Metropolis dynamics of binary sequences without 111

Each site of an infinite chain holds 0 or 1. There may be no string 111. All allowed configurations have equal weight. Each site flips at the rate min(1, new weight/old weight). Bound the generator's gap Δ in equilibrium.

All bounds are rounded outwards (lower ones down, upper ones up). The percentage width comes from the printed bounds, as does the percentage after “at least”, which is rounded down.

Minus the generator is H = Σhᵢ, where hᵢ flips site i (the dot), and is a projector times the sum g of its two rates:
context | 0 → 1 | 1 → 0 | g
00·00 00·01 00·10 01·00 01·01 10·00 10·01 10·10 | 1 | 1 | 2
Elsewhere its value is forced.
The moves connect all fillings of 2 or more sites, so only constants are invariant.

Path coupling gives Δ ≥ κ if a one-site difference between two copies always heals faster, by κ, than it spreads. It spreads to a neighbour at the difference of that neighbour's two flip rates. The worst contexts, one for each net rate:
context | healing rate | spreading rates at offsets −2,−1,1,2 | net
0000·0000 | 2 | 0, 0, 0, 0 | 2
0000·0100 | 2 | 0, 0, 1, 0 | 1
0000·1000 | 2 | 0, 1, 0, 1 | 0
So it fails.

On 2 free sites (in parentheses) between fixed ones, the nonzero blocks of H are
00(00,01,10,11)00 (and 3 more with this spectrum): [[2,−1,−1,0], [−1,2,0,−1], [−1,0,2,−1], [0,−1,−1,2]], eigenvalues 0, 2 (×2), 4
00(00,01,10)10 (and 4 more with this spectrum): [[2,−1,−1], [−1,1,0], [−1,0,1]], eigenvalues 0, 1, 3
00(00,10)11 (and 5 more with this spectrum): [[1,−1], [−1,1]], eigenvalues 0, 2

On 3 free sites, the slowest blocks of H are
00(000,001,010,011,100,101,110)00 (and 3 more with this spectrum): [[3,−1,−1,0,−1,0,0], [−1,3,0,−1,0,−1,0], [−1,0,3,−1,0,0,−1], [0,−1,−1,2,0,0,0], [−1,0,0,0,3,−1,−1], [0,−1,0,0,−1,2,0], [0,0,−1,0,−1,0,2]], characteristic polynomial x(x² − 5x + 5)²(x² − 8x + 14), eigenvalues 0, (5 − √5)/2 (×2), 4 − √2, (5 + √5)/2 (×2), 4 + √2
00(000,001,010,100,101,110)10 (and 3 more with this spectrum): [[3,−1,−1,−1,0,0], [−1,2,0,0,−1,0], [−1,0,2,0,0,−1], [−1,0,0,3,−1,−1], [0,−1,0,−1,2,0], [0,0,−1,−1,0,2]], eigenvalues 0, 1, 2, 3 (×2), 5
01(000,001,010,100,101)10: [[3,−1,−1,−1,0], [−1,2,0,0,−1], [−1,0,1,0,0], [−1,0,0,2,−1], [0,−1,0,−1,2]], characteristic polynomial x(x − 2)(x³ − 8x² + 18x − 10), eigenvalues 0, 0.830, 2, 2.69, 4.48
01(000,010,100)11 (and 1 more with this spectrum): [[2,−1,−1], [−1,1,0], [−1,0,1]], eigenvalues 0, 1, 3

A short certificate, checked exactly, is M = 0.5{h₁,h₂} + 0.5{h₂,h₃} + {h₁,h₃} + ΣᵢΣ_P aᵢ(P) g(P) Pᵢ ≥ 0, where h = Σg(P) P, with one projector P for each context:
context | g | a₁, a₂, a₃ | g − Σa
00·00 | 2 | 0.5, 0.45, 0.51 | 0.54
00·01 | 2 | 0.25, 1.08, 0.13 | 0.54
00·10 | 2 | 0.79, 0.2, 0.47 | 0.54
01·00 | 2 | 0.47, 0.2, 0.79 | 0.54
01·01 | 2 | 0.46, 0.14, 0.86 | 0.54
10·00 | 2 | 0.15, 1.08, 0.23 | 0.54
10·01 | 2 | 0.4, 0.65, 0.41 | 0.54
10·10 | 2 | 0.86, 0.14, 0.46 | 0.54
The anticommutators have total weight 1 at each distance up to 2, as in H², and farther terms commute and have products ≥ 0. So the translates of M add up to at most H² − 0.54H, and Δ ≥ 0.54.

The transfer matrix on 00, 01, 10, 11 is [[1,1,0,0], [0,0,1,1], [1,1,0,0], [0,0,1,0]]. From x(x³ − x² − x − 1) = 0 its top eigenvalue is 1.839, with left vector (1, 1, 0.8393, 0.5437) and right (1, 0.8393, 1, 0.5437). Unrounded, these give P(000) = 0.1828, P(001) = 0.1534, P(010) = 0.1828, P(011) = 0.0994, P(100) = 0.1534, P(101) = 0.1288, P(110) = 0.0994.

Upper bounds. A test function Σₓe^(ikx)uₓ gives Δ ≤ f/S, its Dirichlet form over its variance, per site. Below, [w] is 1 where the string w occurs and 0 elsewhere. For u = [0] at k = 2π/3, f sums probability × rate × |change|² over one direction of each move that contributes: (1→0) 0.382 × 1 × 1. S is the Fourier sum of the covariances at all distances, and both come from unrounded values. The best few distinct bounds from each length of string, with k the best multiple of π/2 or π/3 for each u:
u | mean | covariance at distance 0, 1, … | k | S | f | Δ ≤
[0] | 0.618 | 0.236, −0.0462, −0.0168 | 2π/3 | 0.336 | 0.382 | 1.14
[01] | 0.282 | 0.203, −0.0796, 0.00378 | 2π/3 | 0.307 | 0.481 | 1.57
[11] | 0.0994 | 0.0895, −0.00988, −0.00988 | 2π/3 | 0.124 | 0.199 | 1.61
[010] | 0.183 | 0.149, −0.0334, 0.0206 | π | 0.2595 | 0.3816 | 1.48
[011] | 0.0994 | 0.0895, −0.00988, −0.00988 | 2π/3 | 0.124 | 0.199 | 1.61
[0110] | 0.0994 | 0.0895, −0.00988, −0.00988, 0.00609 | 2π/3 | 0.124 | 0.199 | 1.61
Optimizing u on 3, 4, 5, 7, 9 sites (3, 6, 11, 37, 125 parameters, 0.2 s) gives Δ ≤ 0.991, 0.9570, 0.9567, 0.95643, 0.95642 at k = 11π/16.

Lower bounds. Let εₘ be the least nonzero level of m consecutive terms with the worst fixed boundary. Terms more than 2 apart commute, so their products are ≥ 0, and ‖h‖ ≤ 2. Squaring the block and adding its translates, as Knabe did, then gives Δ ≥ (mεₘ − 2² × 2)/(m − 2). More flexibly, a semidefinite program makes Σᵢⱼhᵢhⱼ/(m − |i − j|) − γΣhᵢ/m + Y⊗1 − 1⊗Y ≥ 0 on the block, where Y acts on the excited states of m − 1 terms, within each class of strings that they connect. Over all translates Y cancels and only distant products are missing, so H² ≥ γH and Δ ≥ γ.
m | largest matrix | εₘ ≥ | that boundary | Knabe | unknowns in Y | γ | seconds
3 | 7 | 0.8299 | 01…10 | none | 45 | 0.594 | 0.09
4 | 13 | 0.9326 | 00…10 | none | 185 | 0.927 | 0.1
5 | 24 | 0.8802 | 01…10 | none | 688 | 0.9512 | 0.4
6 | 44 | 0.8769 | 01…10 | none | 2443 | 0.9546 | 4
7 | 81 | 0.9157 | 00…10 | none | 8475 | 0.95552 | 95
8 | 149 | 0.8968 | 01…10 | none | – | not run | 0.1
9 | 274 | 0.8933 | 01…10 | 0.00567 | – | not run | 0.3

What mattered at m = 5. Each version of that inequality is limited by a worst block state (uncertified), whose products at distance 0, 1, … add up to about the best γ, in units of its energy. With Y = 0 it has 19, 30, 2, 30, 19% of its energy on successive terms, whereas Y forces equal shares.
version | % of its energy in the leading contexts | products by distance | γ
Y = 0 | 01·01: 25, 10·10: 25, 00·10: 10, 01·00: 10, the rest: 30 | 2.000, −1.184, −0.303, 0.038, ≈0 | 0.550
no products beyond distance 2 | 00·10: 17, 01·00: 17, 01·01: 16, 10·10: 16, the rest: 34 | 2.000, −0.735, −0.508 | 0.756
full | 00·10: 17, 01·00: 17, 01·01: 16, 10·10: 16, the rest: 34 | 2.000, −0.699, −0.415, 0.064, 0.001 | 0.9512

So 0.95552 ≤ Δ ≤ 0.95642, a width of 0.094% of the upper bound. The level ε₉ ≤ 0.8934, with 14, 21, 3, 6, 12, 6, 3, 21, 14% of its energy on successive terms, lies at least 6.5% below Δ: the ends put it inside the bulk gap.